The ground-state spin of Mn₈ as a singly bridged double cubane

All 8 sites are Mn³⁺ (s = 2). H = Σ J Sᵢ·Sⱼ over 13 bonds (model values, cm⁻¹):
J = 20 on 4–5
J = 6 on 1–2, 1–3, 1–4, 2–3, 2–4, 3–4, 5–6, 5–7, 5–8, 6–7, 6–8, 7–8
Without diagonalizing, which total spin from 0 to 16 has the least energy E(S)? M is the total Sᶻ.

Bounds are rounded outwards (lower ones down, upper ones up). Differences and the percentage come from the printed bounds.

Lieb–Mattis fails on the loop 1–2–3–1, with its 3 antiferromagnetic bonds. A best collinear state turns 2, 3, 5, 6 down and frustrates 1–4, 2–3, 5–6, 7–8, for an energy −368 + 2×96 = −176 and |M| = 0.

S(A) sums the spins on the sites A, and a ⊗ b → c gives the sizes of two spins and of their sum. In a coupled state Sᵢ acts as gᵢS(A) (projection theorem), with g = 1 at first. Joining A to B adds the energy K times the product S(A)·S(B), where K = Σ J gᵢgⱼ over the bonds between them:
  S₇ with S₈, 2 ⊗ 2 → 1: product (2 − 6 − 6)/2 = −5, K = 6, energy −30; g scales by 1/2 and 1/2.
  S₆ with S(7,8), 2 ⊗ 1 → 1: product (2 − 6 − 2)/2 = −3, K = 2×6×(1/2) = 6, energy −18; g scales by (6 − 3)/2 = 3/2 and −1/2.
  S₄ with S(6,7,8), 2 ⊗ 1 → 3: product (12 − 6 − 2)/2 = 2, K = 0, energy 0; g scales by (6 + 2)/12 = 2/3 and 1/3.
  S₁ with S₃, 2 ⊗ 2 → 2: product (6 − 6 − 6)/2 = −3, K = 6, energy −18; g scales by 1/2 and 1/2.
  S(1,3) with S₂, 2 ⊗ 2 → 1: product (2 − 6 − 6)/2 = −5, K = 2×6×(1/2) = 6, energy −30; g scales by 1/2 and 1/2.
  S(1,2,3) with S₅, 1 ⊗ 2 → 3: product (12 − 2 − 6)/2 = 2, K = 0, energy 0; g scales by (2 + 2)/12 = 1/3 and 2/3.
  S(1,2,3,5) with S(4,6,7,8), 3 ⊗ 3 → 0: product (0 − 12 − 12)/2 = −12, K = 2×6×(1/12)×(2/3) + 6×(1/6)×(2/3) + 20×(2/3)×(2/3) + 6×(1/2)×(2/3) + 2×6×(−1/12)×(2/3) = 104/9, energy −416/3.
So min E ≤ −2×30 − 2×18 − 416/3 = −704/3, with S = 0. A matrix-product state certifies E(0) ≤ −235.55. Any sector with a lower bound above that is out.

Split H − 12M into solvable pieces, whose minima add up to a lower bound. M′ is a piece's own M:
  20 S₄·S₅ is least at 2 ⊗ 2 → 0: 20×(−6) = −120
  3 S(1,2,3,4)² − 12M′ is least at spin 1: 3×2 − 12×1 = −6; likewise S(5,6,7,8)²
The pieces' fields total 12 on every site. Subtract the squares' s(s+1) terms, 144. The sum is −120 − 2×6 − 144 = −276, so at M = S, E(S) ≥ −276 + 12S. That reaches −235.55 at S ≈ 3.37, and excludes S ≥ 4.

A moment bound minimizes ⟨H⟩ requiring only ⟨O†O⟩ ≥ 0 for spin polynomials O of a given degree (at degree 3, scalars and vectors on connected sites), and that S² acts as S(S+1) in the moments used. Optimality adds two facts about a sector's lowest state: ⟨[H, Sᵢ·Sⱼ×Sₖ]⟩ = 0, and ⟨[O, [H, O]]⟩ ≥ 0 for O = Σ c Sᵢ·Sⱼ. Certified bounds on E(S) (costs are for S = 0), with a dash where one wasn't run:
S | multiplets | degree 1 (5 moments, <0.1 s) ≥ | degree 2 (37, <0.1 s) ≥ | + optimality (37, <0.1 s) ≥ | + degree 3 (111, 0.4 s) ≥ | trial ≤
0 | 1085 | −264.01 | −236.17 | −236.17 | −236.02 | −235.55
1 | 3080 | −261.01 | −233.18 | −233.18 | −232.91 | −232.77
2 | 4600 | −255.01 | −227.19 | – | – | –
3 | 5460 | −246.01 | −218.13 | – | – | –
The spins not listed are already excluded.

Degree 1 removes none; degree 2 removes S = 1, 2 and 3. E(0) is enclosed to 0.47 cm⁻¹ (0.20% of 235.55). So the ground state has S = 0, as the collinear state suggests. The lowest level of another spin lies between −232.91 + 235.55 = 2.64 and −232.77 + 236.02 = 3.25 cm⁻¹ higher.

Uncertified, symmetrized ⟨Sᵢ·Sⱼ⟩ at S = 0 in the last relaxation (trial state in brackets), for one bond of each symmetry class: −2.50 (−2.67) on 1–2, −1.02 (−0.80) on 1–4, −5.45 (−5.53) on 4–5.